Building the Kantorovich potential of four electrons on 13 sites of a triangular lattice

A finite lattice model has four electrons, at most one per site. Along two unit vectors at 60°, the sites are A (1,0), B (2,0), C (3,0), D (4,0), E (0,1), F (1,1), G (2,1), H (3,1), J (4,1), K (5,1), L (0,2), M (2,2), P (5,2):

   A B C D
  E F G H J K
   L   M     P

The Coulomb pair energy 60/r is rounded to w = 60, 35, 30, 23, 20, 17, 17, 15, 14, 13, 12, 11, 11 at squared distances r² = 1, 3, 4, 7, 9, 12, 13, 16, 19, 21, 25, 28, 31. The mean occupations are ρ = A 0.4, B 0.2, C 0.1, D 0.4, E 0.4, F 0.4, G 0.1, H 0.2, J 0.4, K 0.4, L 0.5, M 0.1, P 0.4. A plan is a mixture of configurations (lists of occupied sites) with these means, and V is the least mean repulsion of any plan. No quantum state with these occupations has less.

The pair energies are
   B  C  D  E  F  G  H  J  K  L  M  P
A 60 30 20 60 60 35 23 17 13 35 23 11
B    60 30 35 60 60 35 23 17 30 30 14
C       60 23 35 60 60 35 23 23 35 17
D          17 23 35 60 60 35 17 30 23
E             60 30 20 15 12 60 23 11
F                60 30 20 15 60 35 13
G                   60 30 20 35 60 17
H                      60 30 23 60 23
J                         60 17 35 35
K                            13 23 60
L                               30 12
M                                  20

Given any potential u on the sites, call a configuration's repulsion minus its sum of u its net energy. If c is the lowest of the 715 net energies, averaging gives V ≥ c + Σ u_i ρ_i. Start from the Fermi–Amaldi potential, 3/4 of Σ_{j≠i} w_ij ρ_j, rounded: u = A 86, B 99, C 101, D 83, E 89, F 103, G 108, H 101, J 88, K 75, L 79, M 89, P 60. The lowest are BEHK, CEKM, with c = 149 − 99 − 89 − 101 − 75 = −215, so V ≥ −215 + 342.9 = 127.9.

If every lowest configuration has at most k electrons in a set S, but ρ(S) > k, raising u on S by δ gains δ(ρ(S) − k), until a fuller configuration ties. Each step scans many sets for an S with a large gain. It lists the configurations that are lowest, then one that ties with them soonest and its present net energy.
1. S = DFJL has ρ = 1.7 but gets none from BEHK, CEKM. DEGP has 1 there, at 133 − 83 − 89 − 108 − 60 = −207, so δ = 8. Now u = (86, 99, 101, 91, 89, 111, 108, 101, 96, 75, 87, 89, 60), c = −215, V ≥ 141.5.
2. S = ADEFJKLMP has ρ = 3.4 but gets at most 3 from BEHK, CEKM, DEGP, EGJP. DFMP has 4 there, at 144 − 91 − 111 − 89 − 60 = −207, so δ = 8. Now u = (94, 99, 101, 99, 97, 119, 108, 101, 104, 83, 95, 97, 68), c = −239, V ≥ 144.7.
3. S = BEFHL has ρ = 1.7 but gets 1 from CEKM, DEGP, DFMP, EGJP. AHKL has 2 there, at 137 − 94 − 101 − 83 − 95 = −236, so δ = 3. Now u = (94, 102, 101, 99, 100, 122, 108, 104, 104, 83, 98, 97, 68), c = −242, V ≥ 146.8.
4. S = ABFG has ρ = 1.1 but gets at most 1 from AHKL, BEJM, BEKM, CEKM, DEFK, DEFP, DEGP, DFMP, EFHK, EGJP. AGJL has 2 there, at 169 − 94 − 108 − 104 − 98 = −235, so δ = 7. Now u = (101, 109, 101, 99, 100, 129, 115, 104, 104, 83, 98, 97, 68), c = −249, V ≥ 147.5.
5. S = ABCDJKP has ρ = 2.3 but gets at most 2 from AGJL, AHKL, BEJM, BEKM, DEFK, DEFP, DEGP, DFMP, EFHK, EGJP. ADKL has 3 there, at 133 − 101 − 99 − 83 − 98 = −248, so δ = 1. Now u = (102, 110, 102, 100, 100, 129, 115, 104, 105, 84, 98, 97, 69), c = −251, V ≥ 147.8.
6. S = C has ρ = 0.1 but gets none from ADKL, ADLP, AGJL, AHKL, BDLP, BEJM, BEJP, BEKM, BJLP, DEFK, DEFP, DEGP, DFMP, EGJP. ACJL has 1 there, at 157 − 102 − 102 − 105 − 98 = −250, so δ = 1. Now u = (102, 110, 103, 100, 100, 129, 115, 104, 105, 84, 98, 97, 69), c = −251, V ≥ 147.9.

The lowest configurations can now be mixed into ρ, and such a plan attains the bound:
probability | configuration | repulsion | sum of u
0.2 | AHKL | 23 + 13 + 35 + 30 + 23 + 13 = 137 | 388
0.2 | DEFK | 17 + 23 + 35 + 60 + 12 + 15 = 162 | 413
0.1 | ACJL | 30 + 17 + 35 + 35 + 23 + 17 = 157 | 408
0.1 | AGJL | 35 + 17 + 35 + 30 + 35 + 17 = 169 | 420
0.1 | BEJP | 35 + 23 + 14 + 15 + 11 + 35 = 133 | 384
0.1 | BJLP | 23 + 30 + 14 + 17 + 35 + 12 = 131 | 382
0.1 | DEFP | 17 + 23 + 23 + 60 + 11 + 13 = 147 | 398
0.1 | DFMP | 23 + 30 + 23 + 35 + 13 + 20 = 144 | 395
Hence V = 0.2·137 + 0.2·162 + 0.1·157 + 0.1·169 + 0.1·133 + 0.1·131 + 0.1·147 + 0.1·144 = 147.9, which is 80.91 below the mean field, Σ_{i<j} w_ij ρ_i ρ_j = 228.81. Relative to that 80.91, the gap was 25% initially, 7.9% after step 1, 1.4% after step 3 and 0.12% after step 5.

Since c doesn't depend on ρ, the same u is a tangent bound for every other density:
charge moved | tangent bound | exact | an optimal plan
0.1 from K to G | 147.9 + 0.1·31 = 151 | 151 | 0.2 AGJL + 0.2 AHKL + 0.2 DEFP + 0.1 BDLP + 0.1 BEJM + 0.1 CFJP + 0.1 DEFK
0.2 from L to H | 147.9 + 0.2·6 = 149.1 | 152 | 0.2 AHKL + 0.1 ADJL + 0.1 AFHK + 0.1 BEHK + 0.1 BEJP + 0.1 CFJP + 0.1 DEFJ + 0.1 DEGP + 0.1 DFMP
0.3 from D to K | 147.9 − 0.3·16 = 143.1 | 148.2 | 0.2 AHKL + 0.2 EFJP + 0.1 ADKL + 0.1 AGKL + 0.1 BEKM + 0.1 BJLP + 0.1 CFKP + 0.1 EFJK
0.4 from P to M | 147.9 + 0.4·28 = 159.1 | 161.6 | 0.2 ADLM + 0.2 BEJM + 0.2 EFHK + 0.1 ACJL + 0.1 AGJL + 0.1 DFKL + 0.1 DFKM